Lehmann's bounds on two ¹A₁g levels of two electrons on six charges 3/4 (regular hexagon, R = 2.5 bohr)

Two electrons move in the continuum around fixed point charges: X(1), X(2), X(3), X(4), X(5) and X(6) go round a regular hexagon of side R, where R = 2.5. In atomic units Ĥ = h₁ + h₂ + 1/r₁₂, with h = −∇²/2 − (3/4)/r_X(1) − (3/4)/r_X(2) − (3/4)/r_X(3) − (3/4)/r_X(4) − (3/4)/r_X(5) − (3/4)/r_X(6). Energies omit the Coulomb energy among the centres, 6·(9/16)/2.5 + 6·(9/16)/4.33 + 3·(9/16)/5 ≈ 2.467. The point group is D6h, with X(1) at (2.50, 0, 0) and the others placed by symmetry. In the sector ¹A₁g (totally symmetric), the levels are E₀ ≤ E₁ ≤ …, with each multiplet counted once. Enclose the lowest few together.

Energy bounds are rounded outwards (lower ones and ρ down, upper ones up), and certified gaps are rounded up. The height above E₀ and its percentage come from the printed bounds.

The states of h below −0.52 are counted by the eigenvalues above 1 of its Birman–Schwinger kernel. Expanding that in 1224 Sturmians, with a bound on the rest, shows that eigenvalue number 24 is at most 0.965, so there are only 23: 4×a₁g + 3×e₁u + 2×e₂g + 3×a₂u + b₁u + e₁g + b₂u + e₂u. Gaussian orbitals |i⟩ approximate those, and e₁g + a₁g + b₁u + e₁u + b₂u more allow for correlation. Bounds on their residuals prove h ≥ Σ eᵢ|i⟩⟨i| − 0.52(1 − P), where P projects on all 30. These are the main ones used below, with their radius about the centre of charge and their e:

orbital | √⟨r²⟩ | e
1a₁g | 2.37 | −1.5725
1e₁u | 2.75 | −1.3754
1e₂g | 3.13 | −1.0911
2a₁g | 3.4 | −0.9329
3a₁g | 4.1 | −0.7691
2e₁u | 4.9 | −0.7159
4a₁g | 6.0 | −0.5649

Without repulsion a configuration has its bare energy, the sum of its e. A state with an electron outside P is only known to lie above −1.5725 − 0.52 = −2.0925, a ceiling on every bound from these orbitals. Bazley's projection restores part of the repulsion: by Cauchy–Schwarz, 1/r₁₂ is at least the operator that is (Q r₁₂ Q)⁻¹ on a set Q of configurations and 0 elsewhere, so that replacement lowers every level.

Alone in Q, a configuration is lifted by 1/⟨r₁₂⟩, which is less than its true ⟨1/r₁₂⟩, while the others stay at their bare energies. The lowest few are:

sector | configuration | bare | ⟨r₁₂⟩ | bare + 1/⟨r₁₂⟩ | ⟨1/r₁₂⟩
¹A₁g | (1a₁g)² | −1.5725 − 1.5725 = −3.1450 | 3.087 | −2.82 | 0.416
¹A₁g | (1e₁u)² | −1.3754 − 1.3754 = −2.7508 | 3.460 | −2.46 | 0.431
¹A₁g | 1a₁g 2a₁g | −1.5725 − 0.9329 = −2.5054 | 3.633 | −2.23 | 0.396
¹A₁g | 1a₁g 3a₁g | −1.5725 − 0.7691 = −2.3416 | 4.479 | −2.12 | 0.274
¹A₁g | (1e₂g)² | −1.0911 − 1.0911 = −2.1822 | 4.038 | −1.93 | 0.362
¹A₁g | 1a₁g 4a₁g | −1.5725 − 0.5649 = −2.1374 | 5.973 | −1.97 | 0.230
¹A₁g | 1e₁u 2e₁u | −1.3754 − 0.7159 = −2.0913 | 5.013 | −1.89 | 0.298

That projection supplies a ρ ≤ Eₙ. Take the lowest n Ritz functions ψ of K correlated Gaussians, with upper bounds λ and residuals r = (Ĥ − λ)ψ. If their matrix of (Ĥ − x)(Ĥ − ρ) has k negative eigenvalues, then at least k levels lie between x and ρ, so Eₙ₋ₖ > x. That is Lehmann's bound. Even with half its kinetic energy, h is certified to stay above −1.96. So with T the electrons' kinetic energy and any s > 0, Ĥ + c ≥ (T + s)/2 for c = 3.92 + s/2. Dividing the product by Ĥ + c gives a weighted bound, in which (ρ + c)μ takes the place of ‖r‖² when x is near λ, for a certified μ ≥ 2⟨r|(T + s)⁻¹|r⟩. For comparison, "one by one" estimates the gap from applying that to single functions from the top down, each taking as its ρ the better of the result for the level above and Bazley's bound on it.

¹A₁g has 5·6/2 (a₁g⊗a₁g) + 4·5/2 (e₁u⊗e₁u) + 2·3/2 (e₂g⊗e₂g) + 3·4/2 (a₂u⊗a₂u) + 2·3/2 (b₁u⊗b₁u) + 2·3/2 (e₁g⊗e₁g) + 2·3/2 (b₂u⊗b₂u) + 1·2/2 (e₂u⊗e₂u) = 44 configurations. With Q made from the lowest orbitals:

orbitals | size of Q | E₀ ≥ | E₁ ≥ | E₂ ≥
1 | 1 | −2.8211 | −2.7508 | −2.5054
3 | 2 | −2.8157 | −2.5054 | −2.4069
5 | 3 | −2.8151 | −2.5054 | −2.3939
6 | 4 | −2.8140 | −2.5054 | −2.3933
8 | 7 | −2.8069 | −2.3914 | −2.3416
13 | 13 | −2.8053 | −2.3836 | −2.1956
23 | 29 | −2.8041 | −2.3811 | −2.1892
26 | 36 | −2.8031 | −2.3795 | −2.1890
30 | 44 | −2.8026 | −2.3752 | −2.1872

Take n = 2, ρ = −2.188, s = 0.5 and c = 4.17. In brackets is each Ritz value's gap to its weighted lower bound, with both rounded outwards:

K | λ₀ | λ₁ | seconds
4 | −2.782 (0.159) | −2.334 (0.477) | 0.4
8 | −2.7935 (0.0333) | −2.354 (0.147) | 0.9
16 | −2.7969 (0.0084) | −2.359 (0.038) | 2.6
32 | −2.7978 (0.0013) | −2.3601 (0.0061) | 9.6
64 | −2.79793 (0.00019) | −2.36035 (0.00092) | 32
128 | −2.797955 (0.000020) | −2.360384 (0.000098) | 120

At K = 128, the certified gaps compare with the estimates from the matrix's diagonal alone:

level | ‖r‖²/(ρ − λ) | unweighted gap | μ(ρ + c)/(ρ − λ) | weighted gap | one by one
E₀ | 0.00554/0.609955 ≈ 0.0091 | 0.0092 | 5.71×10⁻⁶·1.982/0.609955 ≈ 1.9×10⁻⁵ | 0.000020 | 2.4×10⁻⁵
E₁ | 0.00672/0.172384 ≈ 0.039 | 0.040 | 8.44×10⁻⁶·1.982/0.172384 ≈ 9.7×10⁻⁵ | 0.000098 | 9.7×10⁻⁵

level | leading configurations (uncertified) | best enclosure | height above E₀
E₀ | (1a₁g)² 89%, (1e₁u)² 8% | [−2.797975, −2.797955] | —
E₁ | (1e₁u)² 80%, (1a₁g)² 7% | [−2.360482, −2.360384] | [0.437473, 0.437591] (±0.013%)